A sum of squares for a compass model in a field on a square

Each site has a spin ½ with Pauli matrices X, Y, Z, and a string is a product of these. Enclose the lowest eigenvalue E₀ of
  (a) H = −4X₁X₂ − 4Z₁Z₄ − 4Z₂Z₃ − 4X₃X₄ − Z₁ − Z₂ − Z₃ − Z₄
  (b) H = 3Z₁Z₂ + 3X₁X₄ + 3X₂X₃ + 3Z₃Z₄ − Z₁ − 2Z₂ − Z₃ − Z₄
  (c) H = X₁X₂ + Z₁Z₄ + Z₂Z₃ + X₃X₄ − 2Y₁ − 2Y₂ − 2Y₃ − 2Y₄

Bounds are rounded outwards (lower ones down, upper ones up). Unless stated otherwise, percentages come from the rounded numbers as printed.

(a) Giving each term its own lowest eigenvalue, E₀ ≥ −20. The aim is to write the energy as a constant plus squares A†A, whose means cannot be negative. H is unchanged by the site permutations (1 2)(3 4) and (1 3)(2 4). Average the ground state over the group that these generate, and write ≃ between operators that then have equal means. Then H ≃ −8X₁X₂ − 8Z₁Z₄ − 4Z₁. In A†A, two strings with real coefficients leave a cross term only if they commute, and a relative factor i reverses that. Take
  A₁ = 9 − 5X₁X₂ − 4Z₁Z₄ − 4Z₁ + iX₃Y₄ − iY₁X₂Z₄
    A₁†A₁ = 140 − 82X₁X₂ − 82Z₁Z₄ − 72Z₁ + 32Z₄ − 8Z₁X₃X₄ + 8X₁X₂Z₄ ≃ 140 − 82X₁X₂ − 82Z₁Z₄ − 40Z₁
Let W = 7A₁†A₁, and compare it with the energy term by term:
operator | coefficient in W | in 72H
X₁X₂ | 7·(−82) = −574 | −576
Z₁Z₄ | 7·(−82) = −574 | −576
Z₁ | 7·(−40) = −280 | −288
1 | 7·140 = 980 | 0
So 72H ≃ W − 980 − 2X₁X₂ − 2Z₁Z₄ − 8Z₁. As ⟨W⟩ ≥ 0 and no string's mean exceeds 1 in size, E₀ ≥ (−980 − 2 − 2 − 8)/72 = −124/9 ≥ −13.7778.

For an upper bound, take these blocks side by side (unnormalized, with Z = 1 on ↑):
  5|↑↑⟩ + |↓↓⟩ on sites 1 and 2, with ⟨Z₁⟩ = ⟨Z₂⟩ = 12/13, ⟨X₁X₂⟩ = 5/13
  5|↑↑⟩ + |↓↓⟩ on sites 3 and 4, with ⟨Z₃⟩ = ⟨Z₄⟩ = 12/13, ⟨X₃X₄⟩ = 5/13
A term's mean is the product of its parts' means in the blocks. This gives ⟨H⟩ = −4·(5/13) − 4·(12/13)·(12/13) − 4·(12/13)·(12/13) − 4·(5/13) − 12/13 − 12/13 − 12/13 − 12/13 = −2296/169 ≤ −13.5857.

Hence −13.7778 ≤ E₀ ≤ −13.5857, a gap of 1.4% of the trial energy's depth below the spectrum's mean (at 0). Numerically (uncertified) E₀ ≈ −13.7347, so the upper bound has 78% of the slack.

(b) Term by term, E₀ ≥ −17. Take
  A₁ = 10 + 6Z₁Z₂ + 2X₁X₄ + 5X₂X₃ − 3Z₂ + iY₁X₄
    A₁†A₁ = 175 + 120Z₁Z₂ + 40X₁X₄ + 100X₂X₃ − 60Z₂ − 40Z₁ + 20X₁X₂X₃X₄
  A₂ = 3 + 5X₂X₃ + 3iY₂X₃ − 3iX₁Z₃Y₄
    A₂†A₂ = 52 + 30X₂X₃ − 30Z₂ − 30X₁X₂Y₃Y₄
  A₃ = 4 + 6X₁X₄ + 2iX₁Y₄ + iX₂Y₃Z₄ − 6iX₁Z₃Y₄
    A₃†A₃ = 93 + 48X₁X₄ − 24Z₄ + 12X₁X₂Y₃Y₄ + 72Z₃Z₄ − 24Z₃ − 12X₁X₂X₃X₄
Let W = 3A₁†A₁ + 2A₂†A₂ + 5A₃†A₃:
operator | in W | in 120H
Z₁Z₂ | 3·120 = 360 | 360
X₁X₄ | 3·40 + 5·48 = 360 | 360
X₂X₃ | 3·100 + 2·30 = 360 | 360
Z₃Z₄ | 5·72 = 360 | 360
Z₁ | 3·(−40) = −120 | −120
Z₂ | 3·(−60) + 2·(−30) = −240 | −240
Z₃ | 5·(−24) = −120 | −120
Z₄ | 5·(−24) = −120 | −120
X₁X₂X₃X₄ | 3·20 + 5·(−12) = 0 | 0
X₁X₂Y₃Y₄ | 2·(−30) + 5·12 = 0 | 0
1 | 3·175 + 2·52 + 5·93 = 1094 | 0
So 120H = W − 1094. As ⟨W⟩ ≥ 0, E₀ ≥ −547/60 ≥ −9.1167.

For an upper bound, take these blocks side by side:
  |↑↑⟩ − 3|↓↓⟩ on sites 1 and 4, with ⟨Z₁⟩ = ⟨Z₄⟩ = −4/5, ⟨X₁X₄⟩ = −3/5
  5|↑↑⟩ − |↓↓⟩ on sites 2 and 3, with ⟨Z₂⟩ = ⟨Z₃⟩ = 12/13, ⟨X₂X₃⟩ = −5/13
This gives ⟨H⟩ = 3·(−4/5)·(12/13) + 3·(−3/5) + 3·(−5/13) + 3·(12/13)·(−4/5) + 4/5 − 2·(12/13) − 12/13 + 4/5 = −556/65 ≤ −8.5538.

Hence −9.1167 ≤ E₀ ≤ −8.5538, a gap of 6.6% of the trial energy's depth below the spectrum's mean (at 0). Numerically E₀ ≈ −9.0250, so the upper bound has 84% of the slack. Of the unrounded lower bound's slack in the ground state, in shares rounded to add up, the squares in turn hold 42%, 2%, 56%.

(c) Term by term, E₀ ≥ −12. H is unchanged by the site permutations (1 2)(3 4) and (1 3)(2 4). Average the ground state over the group that these generate, and write ≃ between operators that then have equal means. Then H ≃ 2X₁X₂ + 2Z₁Z₄ − 8Y₁. Take
  A₁ = Z₂ + 4Z₃ + 4iX₃ + iY₃X₄
    A₁†A₁ = 34 + 8Z₂Z₃ − 32Y₃ + 8X₃X₄ ≃ 34 + 8Z₁Z₄ − 32Y₁ + 8X₁X₂
Let W = A₁†A₁:
operator | in W | in 4H
X₁X₂ | 8 | 8
Z₁Z₄ | 8 | 8
Y₁ | −32 | −32
1 | 34 | 0
So 4H ≃ W − 34. Thus E₀ ≥ −17/2 = −8.5.

For an upper bound, start from the state with Y₁ = Y₂ = Y₃ = Y₄ = 1. With c = cos θ and s = sin θ, U = exp(iθG/2) has U†PU = cP + i·sPG if P anticommutes with G. Apply U in turn for
  G = X₂Z₃, c₁ = 24/25, s₁ = 7/25
  G = Z₁X₄, c₂ = 24/25, s₂ = 7/25
  G = X₁Z₂, c₃ = 40/41, s₃ = −9/41
  G = Z₃X₄, c₄ = 40/41, s₄ = −9/41
Only products of the fixed strings have nonzero means in the starting state, so ⟨X₁X₂⟩ = c₁s₃ = −216/1025, ⟨Z₁Z₄⟩ = −s₂c₃c₄ − s₁s₃s₄ = −7/25, ⟨Z₂Z₃⟩ = −s₁ = −7/25, ⟨X₃X₄⟩ = c₁s₄ = −216/1025, ⟨Y₁⟩ = c₂c₃ = 192/205, ⟨Y₂⟩ = c₁c₃ = 192/205, ⟨Y₃⟩ = c₁c₄ = 192/205, ⟨Y₄⟩ = c₂c₄ = 192/205. This gives ⟨H⟩ = −216/1025 − 7/25 − 7/25 − 216/1025 − 2·(192/205) − 2·(192/205) − 2·(192/205) − 2·(192/205) = −8686/1025 ≤ −8.4741.

Hence −8.5 ≤ E₀ ≤ −8.4741, a gap of 0.31% of the trial energy's depth below the spectrum's mean (at 0). Numerically E₀ ≈ −8.4853, so the lower bound has 57% of the slack.